Building a superpotential for a linear potential with a Yukawa centre in two dimensions, one function at a time

In the continuum in two dimensions, H = −∇² + V(r) (ħ = 1, mass ½), with V(r) = r − 4e^(−0.5r)/r. Bound the lowest level E with m = 0 and with |m| = 1 by factorizing H. Errors are relative to the kinetic energy.

Bounds are rounded outwards (lower ones down, upper ones up). Errors come from the printed numbers, unless stated otherwise; those marked "under" are worst cases, rounded up.

For m = 0 and any φ(r), let A = d/dr − 1/(2r) + φ. On reduced radial functions H = A†A + L, where L = V + φ′ + φ/r − φ², so E ≥ inf L (Barta), as A†A ≥ 0. If the solution of Au = 0 has a finite norm and energy, it gives the upper bound ⟨L⟩. Maximizing inf L is a convex problem. Of 32 candidate terms, each step adds the one that does best and can be rounded and proved in interval arithmetic, with near ties going to the shorter formula. A few of the others, picked by rank, are compared with it, using unrounded and uncertified optima. The tables give each step's bounds, L at a few radii, and the time to round and prove the lower bound. Errors are measured from the middle of the node count's interval.

1. Alone, a constant leaves an error of 0.43%. Using 1/(1 + r) instead would make it 54 times as large, and using e^(−r) instead would make it 60 times as large. With φ = 4.01, L = 4.01/r − 16.0801 + r − 4e^(−0.5r)/r ≥ −13.938, tightest at r ≈ 0.14. Here u = √r exp(−4.01r).
2. Adding √(1 + r) removes 92% of the error. That gain would be 99.6% as large with r/√(1 + r²), 86% with 1/(1 + r) and under 1% with 1/√r. With φ = 3.86 + 0.14√(1 + r), L = 3.86/r − 14.9192 + 0.9804r + 0.14√(1 + r)/r − 1.0808√(1 + r) + 0.07/√(1 + r) − 4e^(−0.5r)/r ≥ −13.8738, tightest at r ≈ 0.26. Here u = √r exp(−3.86r − 7(1 + r)^(3/2)/75).
3. Adding e^(−r) removes 99% of the error. That gain would be 96% as large with r e^(−r), 76% with r/√(0.25 + r²) and 1.2% with 1/r. With φ = 3.58 + 0.324088√(1 + r) + 0.095912e^(−r), L = 3.58/r − 12.921433031744 + 0.894966968256r + 0.324088√(1 + r)/r − 2.32047008√(1 + r) + 0.162044/√(1 + r) − 4e^(−0.5r)/r − 0.062167856512√(1 + r)e^(−r) + 0.095912e^(−r)/r − 0.78264192e^(−r) − 0.009199111744e^(−2r) ≥ −13.868177, tightest at r ≈ 0.18 and 0.71.

A validated node count gives −13.8681087 < E < −13.8681086, with a kinetic energy near 16.1.
step | lower | error | upper | error | L(0.01) | L(0.085) | L(0.21) | L(0.42) | L(0.9) | time
1 | −13.938 | 0.43% | −13.86789 | 0.0014% | −13.075 | −13.919 | −13.924 | −13.832 | −13.558 | 8 ms
2 | −13.8738 | 0.035% | −13.8681022 | 0.000040% | −13.8611 | −13.8678 | −13.8733 | −13.8688 | −13.8064 | 30 ms
3 | −13.868177 | 0.00042% | −13.86810863 | under 5×10⁻⁷% | −13.867800 | −13.868093 | −13.868170 | −13.868084 | −13.867947 | 80 ms

Refitting without one term multiplies the final unrounded error by 38000 (a constant), 140 (√(1 + r)) and 83 (e^(−r)).

For |m| = 1, L = V + φ′ + 3φ/r − φ².

1. Alone, √(5 + r) leaves an error of 3.3%. Using a constant instead would make it 2.6 times as large, and using 1/(5 + r) instead would make it 5.7 times as large. With φ = 0.63√(5 + r), L = −1.9845 + 0.6031r + 1.89√(5 + r)/r + 0.315/√(5 + r) − 4e^(−0.5r)/r ≥ 0.95, tightest at r ≈ 1.0. Here u = r^(3/2) exp(−0.42(5 + r)^(3/2)).
2. Adding a constant removes 83% of the error. That gain would be 99% as large with r/√(25 + r²). With φ = 0.98√(5 + r) − 0.858, L = −2.574/r − 5.538164 + 0.0396r + 2.94√(5 + r)/r + 1.68168√(5 + r) + 0.49/√(5 + r) − 4e^(−0.5r)/r ≥ 1.019, tightest at r ≈ 1.2. Here u = r^(3/2) exp(0.858r − 49(5 + r)^(3/2)/75).
3. Adding r e^(−r²) removes 67% of the error. That gain would be 81% as large with r/(1 + r²). With φ = 0.99√(5 + r) − 0.88 − 0.015r e^(−r²), L = −2.64/r − 5.6749 + 0.0199r + 2.97√(5 + r)/r + 1.7424√(5 + r) + 0.495/√(5 + r) − 4e^(−0.5r)/r + 0.0297r√(5 + r)e^(−r²) − 0.06e^(−r²) − 0.0264r e^(−r²) + 0.03r²e^(−r²) − 0.000225r²e^(−2r²) ≥ 1.0282, tightest at r ≈ 0.54 and 1.4.

A validated node count gives 1.0327705 < E < 1.0327706, with a kinetic energy near 2.53.
step | lower | error | upper | error | L(0.2) | L(0.65) | L(1.1) | L(1.8) | L(3) | time
1 | 0.95 | 3.3% | 1.0357 | 0.12% | 1.727 | 1.005 | 0.952 | 1.056 | 1.421 | 10 ms
2 | 1.019 | 0.54% | 1.03288 | 0.0043% | 1.074 | 1.036 | 1.020 | 1.032 | 1.127 | 30 ms
3 | 1.0282 | 0.18% | 1.032837 | 0.0026% | 1.0373 | 1.0288 | 1.0296 | 1.0319 | 1.1107 | 50 ms

These factorizations alone put the excitation energy between 14.8963 and 14.9011.